Building a superpotential for a spiked oscillator, one function at a time

In the continuum in three dimensions, H = −∇² + V(r) (ħ = 1, mass ½), with V(r) = r² + 0.1/r⁴. Bound the lowest level E with ℓ = 0 and with ℓ = 1 by factorizing H. Errors are relative to the kinetic energy.

Bounds are rounded outwards (lower ones down, upper ones up). Errors come from the printed numbers, unless stated otherwise.

For ℓ = 0 and any φ(r), let A = d/dr − 1/r + φ. On reduced radial functions H = A†A + L, where L = V + φ′ + 2φ/r − φ², so E ≥ inf L (Barta), as A†A ≥ 0. If the solution of Au = 0 has a finite norm and energy, it gives the upper bound ⟨L⟩. Maximizing inf L is a convex problem. Of 34 candidate terms, each step adds the one that does best and can be rounded and proved in interval arithmetic, with near ties going to the shorter formula. A few of the others, picked by rank, are compared with it, using unrounded and uncertified optima. The tables give each step's bounds, L at a few radii, and the time to round and prove the lower bound. Errors are measured from the middle of the node count's interval.

1. Alone, r leaves an error of 38%. Using r/√(25 + r²) instead would make it 1.1 times as large, and using r/(25 + r²) instead would make it 1.2 times as large. With φ = 0.97r, L = 0.1/r⁴ + 2.91 + 0.0591r² ≥ 3.04, tightest at r ≈ 1.2.
2. Adding 1/r² removes 80% of the error. That gain would be 70% as large with e^(−2r), 24% with 1/√r and 4.2% with √r. With φ = 0.94r − 0.316/r², L = 0.000144/r⁴ + 0.59408/r + 2.82 + 0.1164r² ≥ 3.47, tightest at r ≈ 1.4. Here u = r exp(−0.316/r − 0.47r²).
3. Adding 1/(2 + r) removes 96% of the error. That gain would be 99% as large with e^(−0.5r), 81% with r e^(−r²) and 34% with √r. With φ = r − 0.308/r² − 0.356/(2 + r), L = 0.005136/r⁴ + 0.616/r + 3 − 0.219296/(r²(2 + r)) − 0.712/(r(2 + r)) + 0.712r/(2 + r) + 0.229264/(2 + r)² ≥ 3.5718, tightest at r ≈ 1.4.
4. Adding r/(1 + r²) removes 59% of the error. That gain would be 98% as large with r e^(−4r²). With φ = r − 0.313/r² − 0.285/(2 + r) − 0.04r/(1 + r²), L = 0.002031/r⁴ + 0.626/r + 3 − 0.17841/(r²(2 + r)) − 0.57/(r(2 + r)) + 0.57r/(2 + r) − 0.02504/(r(1 + r²)) − 0.12/(1 + r²) + 0.08r²/(1 + r²) + 0.203775/(2 + r)² − 0.0228r/((2 + r)(1 + r²)) + 0.0784r²/(1 + r²)² ≥ 3.574, tightest at r ≈ 1.2.
5. Adding r/(0.25 + r²) removes 77% of the error. That gain would be 86% as large with r e^(−2r). With φ = 0.999r − 0.3145/r² − 0.22/(2 + r) − 0.0578r/(1 + r²) − 0.01347r/(0.25 + r²), φ′ = 0.999 + 0.629/r³ + 0.22/(2 + r)² + 0.0578(1 + r)(r − 1)/(1 + r²)² + 0.05388(1 + 2r)(2r − 1)/(1 + 4r²)² and L ≥ 3.57519, tightest at r ≈ 0.85 and 1.8.

A validated node count gives 3.57555199 < E < 3.57555200, with a kinetic energy near 1.42.
step | lower | error | upper | error | L(0.4) | L(0.82) | L(1.3) | L(1.8) | L(3) | time
1 | 3.04 | 38% | ∞ | – | 6.83 | 3.17 | 3.04 | 3.11 | 3.44 | 8 ms
2 | 3.47 | 7.4% | 3.5779 | 0.17% | 4.33 | 3.62 | 3.47 | 3.53 | 4.07 | 30 ms
3 | 3.5718 | 0.26% | 3.575582 | 0.0021% | 3.5863 | 3.5749 | 3.5719 | 3.5739 | 3.5894 | 0.1 s
4 | 3.574 | 0.11% | 3.5755540 | 0.00014% | 3.5760 | 3.5757 | 3.5741 | 3.5754 | 3.5817 | 0.1 s
5 | 3.57519 | 0.025% | 3.57555234 | 0.000024% | 3.57577 | 3.57521 | 3.57542 | 3.57521 | 3.58040 | 0.3 s

Refitting without one term multiplies the final unrounded error by 1500 (r), 620 (1/r²), 10 (1/(2 + r)), 10 (r/(1 + r²)) and 4.1 (r/(0.25 + r²)). At step 5 the dual optimum (uncertified), the lowest-energy distribution that these terms can't rule out, puts probabilities 0.024, 0.462 and 0.514 at r ≈ 0.348, 0.875 and 1.74. Its ⟨r⟩ ≈ 1.31 and ⟨V⟩ ≈ 2.16 compare with the true 1.30 and 2.16.

For ℓ = 1, L = V + φ′ + 4φ/r − φ².

1. Alone, r leaves an error of 3.3%. Using r/√(25 + r²) instead would make it 2.1 times as large, and using r/(25 + r²) instead would make it 3.2 times as large. With φ = 0.99r, L = 0.1/r⁴ + 4.95 + 0.0199r² ≥ 5.014, tightest at r ≈ 1.5. Here u = r² exp(−0.495r²).
2. Adding 1/r² removes 82% of the error. That gain would be 74% as large with e^(−2r). With φ = 0.997r − 0.09/r², L = 0.0919/r⁴ − 0.18/r³ + 0.17946/r + 4.985 + 0.005991r² ≥ 5.081, tightest at r ≈ 0.95 and 1.9. Here u = r² exp(−0.09/r − 0.4985r²).
3. Adding r e^(−r²) removes 35% of the error. That gain would be 97% as large with e^(−2r). With φ = 0.998r − 0.11/r² + 0.028r e^(−r²), L = 0.0879/r⁴ − 0.22/r³ + 0.21956/r + 4.99 + 0.003996r² + 0.00616e^(−r²)/r + 0.14e^(−r²) − 0.111888r²e^(−r²) − 0.000784r²e^(−2r²) ≥ 5.086, tightest at r ≈ 1.6.

A validated node count gives 5.09528 < E < 5.09529, with a kinetic energy near 2.43.
step | lower | error | upper | error | L(0.5) | L(1) | L(1.5) | L(2) | L(3) | time
1 | 5.014 | 3.3% | 5.131 | 1.5% | 6.555 | 5.070 | 5.015 | 5.036 | 5.130 | 8 ms
2 | 5.081 | 0.59% | 5.0981 | 0.12% | 5.376 | 5.082 | 5.083 | 5.082 | 5.093 | 30 ms
3 | 5.086 | 0.38% | 5.0967 | 0.058% | 5.1732 | 5.0940 | 5.0862 | 5.0882 | 5.0920 | 70 ms

At step 3 the dual optimum (uncertified), the lowest-energy distribution that these terms can't rule out, puts probabilities 0.1409, 0.8310 and 0.0281 at r ≈ 0.6769, 1.666 and 2.712. Its ⟨r⟩ ≈ 1.56 and ⟨V⟩ ≈ 2.66 compare with the true 1.53 and 2.67.

These factorizations alone put the excitation energy between 1.510 and 1.522.